Envelope bounds from Coulomb and oscillator tangents

(a) A particle in three dimensions has H = −∇² + V with V = r/2 + √r (ħ²/2m = 1). E(n, ℓ) is the level with n radial nodes and angular momentum ℓ. Enclose E(0, 1), E(0, 4) and E(2, 1).
(b) As in (a), with V = 2r + √r.
(c) As in (a), with V = 8r + √r.

Bounds are rounded outwards (lower ones down, upper ones up). Percentage gaps come from the rounded numbers as printed.

(a) Here V′ = 1/2 + 1/(2√r), and
  (r²V′)′ = r + 3√r/4 ≥ 0
  (V′/r)′ = −1/(2r²) − 3/(4r^(5/2)) ≤ 0
So V is convex in −1/r and concave in r². It lies above each tangent A − Z/r, with levels A − Z²/(2n + 2ℓ + 2)², and below each tangent B + ω²r², with levels B + ω(4n + 2ℓ + 3).

E(0, 1). The best Coulomb contact solves r³V′ = 8, near r = 2.12. At r = 289/144, Z = r²V′ = 142477/41472 and A = V + rV′ = 595/144, so E ≥ 595/144 − (142477/165888)² > 3.39. For the oscillator r³V′ = 25/2 near 2.48. At r = 64/25, ω² = V′/(2r) = 325/2048 and B = V − rV′/2 = 46/25, so E ≤ 46/25 + 5√(325/2048) = 46/25 + 25√26/64 < 3.84.

E(0, 4). The best Coulomb contact solves r³V′ = 50, near r = 4.06. At r = 4, Z = r²V′ = 12 and A = V + rV′ = 7, so E ≥ 7 − (6/5)² = 139/25 = 5.56. For the oscillator r³V′ = 121/2 near 4.34. At r = 289/64, ω² = V′/(2r) = 400/4913 and B = V − rV′/2 = 697/256, so E ≤ 697/256 + 11√(400/4913) < 5.87.

E(2, 1). The best Coulomb contact solves r³V′ = 32, near r = 3.47. At r = 81/25, Z = r²V′ = 5103/625 and A = V + rV′ = 297/50, so E ≥ 297/50 − (5103/5000)² > 4.89. For the oscillator r³V′ = 169/2 near 4.88. At r = 49/9, ω² = V′/(2r) = 45/686 and B = V − rV′/2 = 28/9, so E ≤ 28/9 + 13√(45/686) = 28/9 + 39√70/98 < 6.45.

The bounds, and their gap as a share of the state's kinetic energy, are
level | lower | upper | numerical (uncertified) | kinetic energy (uncertified) | gap
E(0, 1) | 3.39 | 3.84 | 3.702 | 0.980 | 46%
E(0, 4) | 5.56 | 5.87 | 5.768 | 1.58 | 20%
E(2, 1) | 4.89 | 6.45 | 6.054 | 1.67 | 93%

(b) Here V′ = 2 + 1/(2√r), and
  (r²V′)′ = 4r + 3√r/4 ≥ 0
  (V′/r)′ = −2/r² − 3/(4r^(5/2)) ≤ 0
So V is convex in −1/r and concave in r².

E(0, 1). The best Coulomb contact solves r³V′ = 8, near r = 1.49. At r = 25/16, Z = r²V′ = 375/64 and A = V + rV′ = 65/8, so E ≥ 65/8 − (375/256)² > 5.97. For the oscillator r³V′ = 25/2 near 1.74. At r = 16/9, ω² = V′/(2r) = 171/256 and B = V − rV′/2 = 25/9, so E ≤ 25/9 + 5√(171/256) = 25/9 + 15√19/16 < 6.87.

E(0, 4). The best Coulomb contact solves r³V′ = 50, near r = 2.79. At r = 25/9, Z = r²V′ = 2875/162 and A = V + rV′ = 245/18, so E ≥ 245/18 − (575/324)² > 10.46. For the oscillator r³V′ = 121/2 near 2.98. At r = 49/16, ω² = V′/(2r) = 128/343 and B = V − rV′/2 = 35/8, so E ≤ 35/8 + 11√(128/343) = 35/8 + 88√14/49 < 11.10.

E(2, 1). The best Coulomb contact solves r³V′ = 32, near r = 2.40. At r = 9/4, Z = r²V′ = 189/16 and A = V + rV′ = 45/4, so E ≥ 45/4 − (189/128)² > 9.06. For the oscillator r³V′ = 169/2 near 3.34. At r = 49/16, ω² = V′/(2r) = 128/343 and B = V − rV′/2 = 35/8, so E ≤ 35/8 + 13√(128/343) = 35/8 + 104√14/49 < 12.32.

The bounds, and their gap as a share of the state's kinetic energy, are
level | lower | upper | numerical (uncertified) | kinetic energy (uncertified) | gap
E(0, 1) | 5.97 | 6.87 | 6.630 | 2.00 | 45%
E(0, 4) | 10.46 | 11.10 | 10.917 | 3.36 | 19%
E(2, 1) | 9.06 | 12.32 | 11.592 | 3.58 | 91%

(c) Here V′ = 8 + 1/(2√r), and
  (r²V′)′ = 16r + 3√r/4 ≥ 0
  (V′/r)′ = −8/r² − 3/(4r^(5/2)) ≤ 0
So V is convex in −1/r and concave in r².

E(0, 1). The best Coulomb contact solves r³V′ = 8, near r = 0.980. At r = 1, Z = r²V′ = 17/2 and A = V + rV′ = 35/2, so E ≥ 35/2 − (17/8)² = 831/64 > 12.98. For the oscillator r³V′ = 25/2 near 1.14. At r = 121/100, ω² = V′/(2r) = 4650/1331 and B = V − rV′/2 = 1133/200, so E ≤ 1133/200 + 5√(4650/1331) < 15.02.

E(0, 4). The best Coulomb contact solves r³V′ = 50, near r = 1.81. At r = 16/9, Z = r²V′ = 2144/81 and A = V + rV′ = 274/9, so E ≥ 274/9 − (1072/405)² > 23.43. For the oscillator r³V′ = 121/2 near 1.93. At r = 49/25, ω² = V′/(2r) = 2925/1372 and B = V − rV′/2 = 889/100, so E ≤ 889/100 + 11√(2925/1372) < 24.96.

E(2, 1). The best Coulomb contact solves r³V′ = 32, near r = 1.56. At r = 25/16, Z = r²V′ = 2625/128 and A = V + rV′ = 215/8, so E ≥ 215/8 − (2625/1024)² > 20.30. For the oscillator r³V′ = 169/2 near 2.16. At r = 9/4, ω² = V′/(2r) = 50/27 and B = V − rV′/2 = 81/8, so E ≤ 81/8 + 13√(50/27) = 81/8 + 65√6/9 < 27.82.

The bounds, and their gap as a share of the state's kinetic energy, are
level | lower | upper | numerical (uncertified) | kinetic energy (uncertified) | gap
E(0, 1) | 12.98 | 15.02 | 14.482 | 4.66 | 44%
E(0, 4) | 23.43 | 24.96 | 24.553 | 7.96 | 19%
E(2, 1) | 20.30 | 27.82 | 26.220 | 8.51 | 88%